Width of the third band of the optical superlattice −5 cos 2x + 6 cos 4x − 10 cos 6x

An atom on the infinite line has H = −d²/dx² + V with V = −5 cos 2x + 6 cos 4x − 10 cos 6x, of period π, in recoil units. Bound the width of band 3, counting the lowest as 1.

Bounds are rounded outwards (lower ones down, upper ones up). Percentages, and bounds on the width for this V, come from the printed numbers.

V is even, so by Floquet theory gap n lies between the levels aₙ and bₙ that grow out of cos nx and sin nx. Band 3 runs from max(a₂, b₂) to min(a₃, b₃), and bounding all four as below shows that these are a₂ and a₃. Subdividing the period proves V ≥ v = −11.6, against −21 from the amplitudes alone.

a₂ is the second level among 1, cos 2x, cos 4x, …, where
V × 1 = −5 cos 2x + 6 cos 4x − 10 cos 6x
V cos 2x = −2.5 + 3 cos 2x − 7.5 cos 4x + 3 cos 6x − 5 cos 8x
V cos 4x = 3 − 7.5 cos 2x − 2.5 cos 6x + 3 cos 8x − 5 cos 10x
V cos 6x = −5 + 3 cos 2x − 2.5 cos 4x − 2.5 cos 8x + 3 cos 10x − 5 cos 12x
V cos 8x = −5 cos 2x + 3 cos 4x − 2.5 cos 6x − 2.5 cos 10x + 3 cos 12x − 5 cos 14x
Twice the mean of f(H − E)g, for f and g up to cos 8x, is the matrix

  [−2E, −5, 6, −10, 0]
  [−5, 7 − E, −7.5, 3, −5]
  [6, −7.5, 16 − E, −2.5, 3]
  [−10, 3, −2.5, 36 − E, −2.5]
  [0, −5, 3, −2.5, 64 − E]

At E = 2.69 its pivots in Gaussian elimination (exact in sign) are −5.38, 8.96, 0.911, 14.8 and −2.81. As two are negative, min–max gives a₂ < 2.69. On the omitted waves H − E ≥ q² + v − E, where q ≥ 10 is the wave number. So the Schur complement is at least the matrix minus Σ uuᵀ/(q² + v − E), with u each wave's column of couplings. For the lower bound take E = 2.58:

omitted | u | denominator
cos 10x | (0, 0, −5, 3, −2.5) | 100 − 11.6 − 2.58 = 85.82
cos 12x | (0, 0, 0, −5, 3) | 144 − 11.6 − 2.58 = 129.82
cos 14x | (0, 0, 0, 0, −5) | 196 − 11.6 − 2.58 = 181.82

The entries that change are
(3, 3): 13.42 − 25/85.82 ≈ 13.1287
(3, 4): −2.5 + 15/85.82 ≈ −2.3252
(3, 5): 3 − 12.5/85.82 ≈ 2.8543
(4, 4): 33.42 − 9/85.82 − 25/129.82 ≈ 33.1226
(4, 5): −2.5 + 7.5/85.82 + 15/129.82 ≈ −2.2971
(5, 5): 61.42 − 6.25/85.82 − 9/129.82 − 25/181.82 ≈ 61.1403

The pivots become −5.16, 9.26, 0.973, 16.3 and 4.90. As only one is negative, a₂ ≥ 2.58.

a₃ is the second level among cos x, cos 3x, cos 5x, …, where
V cos x = −2.5 cos x + 0.5 cos 3x − 2 cos 5x − 5 cos 7x
V cos 3x = 0.5 cos x − 5 cos 3x − 2.5 cos 5x + 3 cos 7x − 5 cos 9x
V cos 5x = −2 cos x − 2.5 cos 3x − 2.5 cos 7x + 3 cos 9x − 5 cos 11x
V cos 7x = −5 cos x + 3 cos 3x − 2.5 cos 5x − 2.5 cos 9x + 3 cos 11x − 5 cos 13x
V cos 9x = −5 cos 3x + 3 cos 5x − 2.5 cos 7x − 2.5 cos 11x + 3 cos 13x − 5 cos 15x
Up to cos 9x the matrix is

  [−1.5 − E, 0.5, −2, −5, 0]
  [0.5, 4 − E, −2.5, 3, −5]
  [−2, −2.5, 25 − E, −2.5, 3]
  [−5, 3, −2.5, 49 − E, −2.5]
  [0, −5, 3, −2.5, 81 − E]

At E = 3.35 its pivots are −4.85, 0.702, 12.0, 35.1 and −1.73. As two are negative, a₃ < 3.35. For the lower bound take E = 3.33:

omitted | u | denominator
cos 11x | (0, 0, −5, 3, −2.5) | 121 − 11.6 − 3.33 = 106.07
cos 13x | (0, 0, 0, −5, 3) | 169 − 11.6 − 3.33 = 154.07
cos 15x | (0, 0, 0, 0, −5) | 225 − 11.6 − 3.33 = 210.07

The entries that change are
(3, 3): 21.67 − 25/106.07 ≈ 21.434
(3, 4): −2.5 + 15/106.07 ≈ −2.359
(3, 5): 3 − 12.5/106.07 ≈ 2.882
(4, 4): 45.67 − 9/106.07 − 25/154.07 ≈ 45.423
(4, 5): −2.5 + 7.5/106.07 + 15/154.07 ≈ −2.332
(5, 5): 77.67 − 6.25/106.07 − 9/154.07 − 25/210.07 ≈ 77.434

The pivots become −4.83, 0.722, 12.1, 35.3 and 1.84. As only one is negative, a₃ ≥ 3.33.

So 0.64 ≤ a₃ − a₂ ≤ 0.77. With other numbers of waves in each sector:

waves | a₂ | a₃ | uncertainty/width | time
2 | [−1.5, 8.5] | [2.8, 4.1] | 1536% | 2 ms
3 | [2.49, 2.97] | [3.24, 3.72] | 131% | 2 ms
4 | [2.57, 2.80] | [3.29, 3.61] | 75% | 2 ms
5 | [2.589, 2.686] | [3.3363, 3.3444] | 14% | 2 ms
6 | [2.6016, 2.6030] | [3.3371, 3.3385] | 0.38% | 2 ms
7 | [2.60173, 2.60192] | [3.33723, 3.33758] | 0.073% | 2 ms
8 | [2.60173, 2.60184] | [3.3372520, 3.3372602] | 0.016% | 2 ms
9 | [2.60174094, 2.60174163] | [3.33725238, 3.33725308] | 0.00019% | 3 ms

The width therefore lies in [0.73551075, 0.73551214], about 15% of the free value 9 − 4.

A band's Wannier function is centred on x = 0 if its two edges have the same parity, and on π/2 otherwise (Kohn, Zak). Certified with up to 24 waves, and rounded outwards:

band | bottom | top | centre
1 | a₀ ≥ −2.50 | a₁ ≤ −2.23 | 0
2 | b₁ ≥ −0.84 | b₂ ≤ −0.15 | 0
3 | a₂ ≥ 2.60 | a₃ ≤ 3.34 | 0
4 | b₃ ≥ 13.76 | b₄ ≤ 15.90 | 0
5 | a₄ ≥ 19.52 | a₅ ≤ 24.81 | 0

Changing one amplitude:

amplitude of cos 6x | width of band 3
10 | [0.929, 0.930]
0 | [1.72, 1.73]
−5 | [1.10, 1.11]
−10 | [0.735, 0.736]
−20 | [0.344, 0.345]
−30 | [0.152, 0.153]